Choosing moments to bound the energy of a seven-site cluster with 12 bonds in the attractive Hubbard model

The seven sites have one orbital each, and the 12 bonds are 1–2–3–4–5–6, 1–4, 1–5, 1–6, 2–4, 2–5, 3–5 and 3–7. The Hamiltonian is H = −t Σ hᵢⱼ + U Σ nᵢ↑nᵢ↓, where hᵢⱼ = Σσ (c†ᵢσ cⱼσ + h.c.) hops along a bond. Here t = 1 and U = −6, so energies are in units of t.

E₀ is the lowest energy of this finite lattice model with five electrons. Which of 12 families of constraints raise a lower bound on it most cheaply?

Bounds are rounded outwards (lower ones down, upper ones up), and in the table of candidates, shares between 1.5% and 2% are rounded down. Unless stated otherwise, gaps and percentages come from the printed numbers.

The one-electron levels are −3.894, −1.070, −0.227, 0.698, 1, 1.586 and 1.908, so five free electrons leave an open shell, with one in the orbital at −0.227, at a total of −10.16. With the interaction, the best determinant found gives E₀ ≤ −17.146, and a Lanczos vector of spin 1/2 over 735 determinants gives E₀ ≤ −18.002. Their difference, 0.856, serves as the correlation energy.

A ground state chosen with total Sᶻ = ½ makes the matrix ⟨A†B⟩ positive semidefinite for A, B in any list of operators, and has ⟨A†(Σnᵢ − 5)⟩ = ⟨A†(Sᶻ − ½)⟩ = 0, so the least ⟨H⟩ under these conditions is a lower bound. The first list has 1, cᵢσ, nᵢ, nᵢ↑nᵢ↓, cᵢ↑cᵢ↓, the spins Sᵢ and their adjoints. Operators that lead to an impossible sector are set to annihilate the state. Averaging over the symmetry (2↔4) leaves 223 unknown moments, and the bound is −22.156, which up to rounding is the free value plus U for two pairs. No state has the optimal moments found. They make site 1 empty, single and double with probabilities p₀ = 0.6722, p₁ = 0.0002 and p₂ = 0.3276, for which Cauchy–Schwarz limits √(⟨h₁₂⟩² + ⟨h₁₄⟩² + ⟨h₁₅⟩² + ⟨h₁₆⟩²) to √(8p₁)(√p₀ + √p₂) = 0.06, yet they have √(0.551² + 0.551² + 1.022² + 1.187²) = 1.75.

At site 1 the equations of motion are
  [c₁↑, H] = −c₂↑ − c₄↑ − c₅↑ − c₆↑ − 6n₁↓c₁↑,
  [n₁↓c₁↑, H] = −6n₁↓c₁↑ − (n₁↓c₂↑ − S⁻₁c₂↓ + c†₂↓c₁↑c₁↓) − (n₁↓c₄↑ − S⁻₁c₄↓ + c†₄↓c₁↑c₁↓) − (n₁↓c₅↑ − S⁻₁c₅↓ + c†₅↓c₁↑c₁↓) − (n₁↓c₆↑ − S⁻₁c₆↓ + c†₆↓c₁↑c₁↓).
They suggest some of these 12 candidates, each taken together with adjoints, spin-rotated images and i ↔ j:
- Hubbard operators: nᵢ↓cᵢ↑ on the 7 sites
- spin-flip hops: c†ᵢ↑cⱼ↓ on the 12 bonds
- triplet pairs: cᵢ↑cⱼ↑ on the 12 bonds
- spin-dressed electrons: Sᶻᵢcⱼ↑ + S⁻ᵢcⱼ↓ on the 12 bonds
- charge-dressed electrons: nᵢcⱼ↑ on the 12 bonds
- pair-dressed holes: c†ⱼ↓cᵢ↑cᵢ↓ on the 12 bonds
- electron triples: cᵢ↑cᵢ↓cⱼ↑ on the 12 bonds
- spin twists: Sᵢ×Sⱼ on the 12 bonds
- distant charge dressings: nᵢcₖ↑ on the 7 pairs i, k two bonds apart
- distant pair dressings: c†ₖ↓cᵢ↑cᵢ↓ on the 7 pairs i, k two bonds apart
- two-site density matrices: ρ ⪰ 0 on the 12 bonds
- three-site density matrices: ρ ⪰ 0 on the 19 connected triples

Each round tries every candidate left. The table gives the share of the remaining gap that it closes, and in brackets the moments that it adds. Of those that close at least 2% and a third of the round's largest share, the best per added moment is kept. A row ends when its family is kept. We stop after six rounds. Figures for sets whose bounds aren't printed use unrounded values.

candidate | round 1 | round 2 | round 3 | round 4 | round 5 | round 6
Hubbard operators | 78% (94) | 64% (42)
spin-flip hops | 51% (419) | 21% (385) | 1% (385) | 1.9% (326) | 1% (285) | 0.3% (256)
triplet pairs | 0% (163) | 3% (146) | 0.2% (146) | 0% (146) | 0% (120) | 0% (120)
spin-dressed electrons | 52% (507) | 16% (455) | 20% (578) | 21% (837) | 28% (1106) | 29% (1291)
charge-dressed electrons | 0% (449) | 10% (397) | 35% (493)
pair-dressed holes | 0% (415) | 16% (381) | 37% (531) | 49% (721)
electron triples | 0% (445) | 1% (409) | 0% (409) | <0.1% (321) | 3% (96) | 2% (96)
spin twists | 0% (119) | 2% (119) | <0.1% (119) | <0.1% (119) | 0% (119) | 0.1% (119)
distant charge dressings | 0% (210) | 3% (210) | 15% (268) | 18% (344) | 17% (482)
distant pair dressings | 0% (190) | 1% (190) | 18% (258) | 16% (504) | 18% (593) | 25% (490)
two-site density matrices | 51% (52)
three-site density matrices | 75% (2020) | 50% (1968) | 43% (1938) | 42% (1649) | 40% (1384) | 45% (1342)

round | added | moments | largest block | seconds for the kept set | E₀ ≥ | gap/correlation energy
1 | two-site density matrices | 275 | 17 | 0.2 | −20.055 | 240%
2 | Hubbard operators | 317 | 17 | 0.3 | −18.740 | 86%
3 | charge-dressed electrons | 810 | 29 | 0.7 | −18.482 | 56%
4 | pair-dressed holes | 1531 | 46 | 2.0 | −18.248 | 29%
5 | distant charge dressings | 2013 | 53 | 7.0 | −18.205 | 24%
6 | distant pair dressings | 2503 | 63 | 13 | −18.154 | 18%

The pair-dressed holes work together with the two-site density matrices: they raise the bound by under 0.001 in round 1, but by 0.326 in round 2. Once the two-site density matrices are in, the gain from spin-dressed electrons falls from 2.157 to 0.335. Leaving one family out of the final set multiplies its gap by 1.05 (two-site density matrices), 5.3 (Hubbard operators), 2.0 (charge-dressed electrons), 2.0 (pair-dressed holes), 1.33 (distant charge dressings) and 1.34 (distant pair dressings).

Here are some uncertified moments of the optima found, beside the symmetry-averaged trial state's.

moment | round 1 | round 2 | round 6 | trial state
⟨n₁⟩ | 0.787 | 0.737 | 0.655 | 0.617
⟨n₂⟩ | 0.573 | 0.497 | 0.471 | 0.453
⟨n₃⟩ | 0.921 | 0.871 | 0.925 | 0.899
⟨n₅⟩ | 0.650 | 0.599 | 0.491 | 0.462
⟨n₆⟩ | 0.984 | 0.864 | 0.994 | 0.989
⟨n₇⟩ | 0.513 | 0.935 | 0.994 | 1.127
⟨n₁↑n₁↓⟩ | 0.280 | 0.244 | 0.194 | 0.173
⟨n₂↑n₂↓⟩ | 0.194 | 0.141 | 0.116 | 0.099
⟨n₃↑n₃↓⟩ | 0.356 | 0.300 | 0.318 | 0.305
⟨n₅↑n₅↓⟩ | 0.219 | 0.174 | 0.120 | 0.104
⟨n₆↑n₆↓⟩ | 0.371 | 0.326 | 0.383 | 0.370
⟨n₇↑n₇↓⟩ | 0.181 | 0.408 | 0.419 | 0.486
⟨h₁₂⟩ | 0.742 | 0.594 | 0.516 | 0.497
⟨h₁₅⟩ | 0.743 | 0.712 | 0.783 | 0.814
⟨h₁₆⟩ | 0.875 | 0.863 | 0.874 | 0.908
⟨h₂₃⟩ | 0.751 | 0.658 | 0.666 | 0.651
⟨h₂₄⟩ | 0.837 | 0.786 | 0.777 | 0.788
⟨h₂₅⟩ | 0.567 | 0.572 | 0.604 | 0.633
⟨h₃₅⟩ | 0.833 | 0.663 | 0.509 | 0.465

With the multipliers checked in interval arithmetic, the families kept give −18.154 ≤ E₀ ≤ −18.002. For other values of U, here is the bracket with the first list and Hubbard operators, and the share of it that one more family closes. Families that would need 1800 moments or more in the original model are left out.

U | −8 | −2 | 1 | 2 | 4 | 8 | 16
E₀ ≤ | −21.406 | −12.239 | −9.362 | −8.726 | −7.824 | −6.848 | −6.052
E₀ ≥ | −22.504 | −12.475 | −9.432 | −8.949 | −8.367 | −7.733 | −7.097
spin-flip hops | 1% | 2% | 0% | 0% | 0% | 0% | 0%
triplet pairs | 0% | 0% | 0% | 0% | 0% | 0% | 0%
spin-dressed electrons | 17% | 39% | 64% | 67% | 71% | 72% | 72%
charge-dressed electrons | 36% | 50% | 52% | 44% | 36% | 36% | 38%
pair-dressed holes | 40% | 43% | 36% | 29% | 22% | 17% | 13%
electron triples | 0% | 0% | 0% | 0% | 0% | 0% | 0%
spin twists | 0% | 0% | 0% | 0% | 0% | 0% | 0%
distant charge dressings | 16% | 23% | 19% | 17% | 17% | 15% | 14%
distant pair dressings | 15% | 21% | 17% | 15% | 14% | 13% | 11%
two-site density matrices | 19% | 22% | 19% | 17% | 21% | 29% | 35%